Two electrons in a row of four wells, in one dimension

Two electrons (ħ = m = 1) move in the continuum on the whole line, in the potential v(x) = −2 exp(−(x + 3.75)²) − 2 exp(−(x + 1.25)²) − 2 exp(−(x − 1.25)²) − 2 exp(−(x − 3.75)²). They have the softened Coulomb repulsion w(r) = 0.5/√(r² + 0.0625). E is the lowest singlet, and E′ the lowest triplet.

Bounds, including those on v, orbital energies and Onsager's cost, are rounded outwards (lower ones down, upper ones up). Gaps come from the printed numbers.

Cutting the line at ±9 with Neumann conditions can only lower E, and v ≥ −0.001 outside. With one or two electrons out there, their repulsion dropped and the rest bounded as below, the energy is at least −1.435 − 0.001 = −1.436 or −2 × 0.001 = −0.002. So a lower bound for |x| < 9 holds on the whole line, up to −1.436.

Inside the cuts, orbitals 1 to 4 have energies of at least −1.435, −1.329, −1.171, −1.008. Dropping w gives E ≥ −2 × 1.435 = −2.870.

Onsager: w is positive definite, so the two electrons with countercharges 0.3, 0.4, 0.4 and 0.3 at −3.75, −1.25, 1.25 and 3.75 have energy ≥ 0, self-terms included. In place of their repulsion, v gains 0.3w(|x + 3.75|) + 0.4w(|x + 1.25|) + 0.4w(|x − 1.25|) + 0.3w(|x − 3.75|), at a cost of ½(2 + 0.3² + 0.4² + 0.4² + 0.3²)w(0) + 0.4w(2.5) + 0.24w(5) + 0.09w(7.5) ≤ 2.610. The new levels inside the cuts give E ≥ −2 × 0.885 − 2.610 = −4.380, worse than dropping w.

A preliminary trial state gives E ≤ −2.64. Bazley's inequality w ≥ P[P(w + c)⁻¹P]⁻¹P − c holds for any projection P and shift c > 0. If P keeps the orbital products with energy under the cutoff −2.64 + c, all others stay at or above −2.64, and a finite matrix gives the bound. For the orbitals (1,1) alone, ⟨w⟩ ≈ 0.439 would become 1/1.712 − 0.3 ≈ 0.284 at c = 0.3. The cutoff −2.34 keeps seven singlets and gives −2.648. The best trial state's main configurations in the first eight orbitals have these uncertified weights.
orbitals | energy | in that matrix's lowest state | in the best trial state
(1,1) | −2 × 1.435 = −2.870 | 0.6461 | 0.6137
(2,2) | −2 × 1.329 = −2.658 | 0.2360 | 0.2547
(1,3) | −1.435 − 1.171 = −2.606 | 0.1164 | 0.1275
(3,3) | −2 × 1.171 = −2.342 | 0.0015 | 0.0019
(2,4) | −1.329 − 1.008 = −2.337 | left out | 0.0011
(4,4) | −2 × 1.008 = −2.016 | left out | 0.0007
all others | – | under 0.0005 | 0.0004

Rayleigh–Ritz with walls at ±9 gives upper bounds, and gaps are relative to w's effect, 0.225.
c | cutoff | Neumann states | lower | upper | gap | time
0.3 | −2.34 | 7 | −2.6472 | −2.6422 | 2.2% | 30 ms
1.5 | −1.14 | 21 | −2.6452 | −2.6438 | 0.62% | 30 ms
3 | 0.36 | 58 | −2.64474 | −2.64428 | 0.20% | 30 ms
10 | 7.36 | 251 | −2.644541 | −2.644485 | 0.025% | 70 ms
30 | 27.36 | 783 | −2.6445198 | −2.6445134 | 0.0028% | 0.68 s
At the fixed cutoff 7.36, c = 0.5 gives −2.644890, c = 5 gives −2.644585, c = 10 gives −2.644541 and c = 11 gives only the omitted states' 7.36 − 11 = −3.64. Altogether −2.6445198 ≤ E ≤ −2.6445134.

The same method encloses the other state.
state | bound without w (inside the cuts) | main orbitals and weight | lower | upper | minus E
lowest triplet | −2.764 | (1,2), 96% | −2.6357259 | −2.6357183 | [0.0087875, 0.0088015]

Other repulsions give:
w | E | E′ − E
0.05/√(r² + 0.0625) | [−2.82875, −2.82874] | [0.07986, 0.07989]
0.125/√(r² + 0.0625) | [−2.78074, −2.78072] | [0.05211, 0.05214]
0.25/√(r² + 0.0625) | [−2.72304, −2.72301] | [0.02681, 0.02685]
0.75/√(r² + 0.0625) | [−2.58329, −2.58327] | [0.00346, 0.00349]